The mean repulsion in the lowest ¹P° level of Fe²²⁺, from bounds on energies

Fe²²⁺ has four electrons around a clamped point nucleus of charge Z = 26. In the continuum, H = Σᵢ(pᵢ²/2 − 26/rᵢ) + Σᵢ<ⱼ 1/rᵢⱼ hartree. The sector ¹P° has spin 0, L = 1 and odd parity, with multiplets at E₁ ≤ E₂ ≤ …. Enclose the mean of A = Σᵢ<ⱼ 1/rᵢⱼ in the exact state at E₁.

Bounds are rounded outwards (lower ones down, upper ones up), with the last percentage rounded down. Widths and that percentage come from the printed numbers.

Let E(s) be the lowest ¹P° level of H + sA. Using the exact state as a trial function for it gives E(s) ≤ E₁ + s⟨A⟩. So an upper bound on E₁ and a lower bound on E(s) confine ⟨A⟩, from below if s > 0 and from above if s < 0. With 320 Gaussians exp(−Σ aᵢⱼ rᵢ·rⱼ) times one component of a vector u, with u linear in the rᵢ, projected on ¹P°, E₁ ≤ −802.38124. That state has ⟨A⟩ = 41.479, which isn't a bound. A separate calculation gives E₁ ≥ −802.385 and E₂ ≥ −764.842.

The free step is s = −1, where the sector begins with 1s²2s2p at −845. It gives ⟨A⟩ ≤ 42.619. For comparison, unscreened orbitals (1s²2s2p) have, in Slater integrals, F⁰(1s,1s) + 2F⁰(1s,2s) − G⁰(1s,2s) + 2F⁰(1s,2p) − G¹(1s,2p)/3 + F⁰(2s,2p) + G¹(2s,2p)/3 = (5/8 + 34/81 − 16/729 + 118/243 − 112/6561 + 83/512 + 15/512)Z ≈ 1.6827Z = 43.750.

Smaller steps need Temple's inequality, and so a lower bound ρ on the second level of H + sA. For s > 0, A ≥ 0 lets ρ stay at −764.842. For s < 0, H + sA = (1 − |s|)H + |s|(H − A), so ρ = −764.842(1 − |s|) − 845|s| will do. We reoptimize the Gaussians for each s, and use the form of the inequality that weights the residual by inverse kinetic energy, in ball arithmetic. The sixth column is the width of E(s)'s enclosure divided by the size of s.
s | ρ | E(s) ≤ | E(s) ≥ | ⟨A⟩ | width per step | seconds
−0.3 | −788.890 | −814.92797 | −814.93575 | ≤ 41.849 | 0.026 | 150
−0.1 | −772.858 | −806.54060 | −806.54759 | ≤ 41.664 | 0.070 | 180
−0.03 | −767.247 | −803.62664 | −803.63354 | ≤ 41.744 | 0.23 | 170
0.03 | −764.842 | −801.13791 | −801.14518 | ≥ 41.202 | 0.24 | 170
0.1 | −764.842 | −798.24483 | −798.25331 | ≥ 41.279 | 0.085 | 150
0.3 | −764.842 | −790.04107 | −790.05477 | ≥ 41.088 | 0.046 | 150

The best steps are 0.1 and −0.1, so 41.279 ≤ ⟨A⟩ ≤ 41.664, a width of 0.93% of 41.479. At s = 0 the same inequality gives E₁ ≥ −802.38833, a width of only 0.0071. The upper bounds at s = 0 and ±0.3 bend as −1.1s², so a step costs about 1.1|s| + 0.0071/|s|. That is least at |s| = 0.080, where the two sides add up to 0.35, against the actual 0.39.

With −802.385 ≤ E₁ ≤ −802.38124, the virial theorem 2E₁ = ⟨A⟩ − 26⟨Σ1/rᵢ⟩ puts ⟨Σ1/rᵢ⟩ in [63.309, 63.325], against 65.00 without repulsion. By Jensen's inequality the mean distance between two electrons is at least 6/41.664 ≥ 0.144, and the trial state's is 0.220. The unscreened 43.750 is at least 5.0% too high.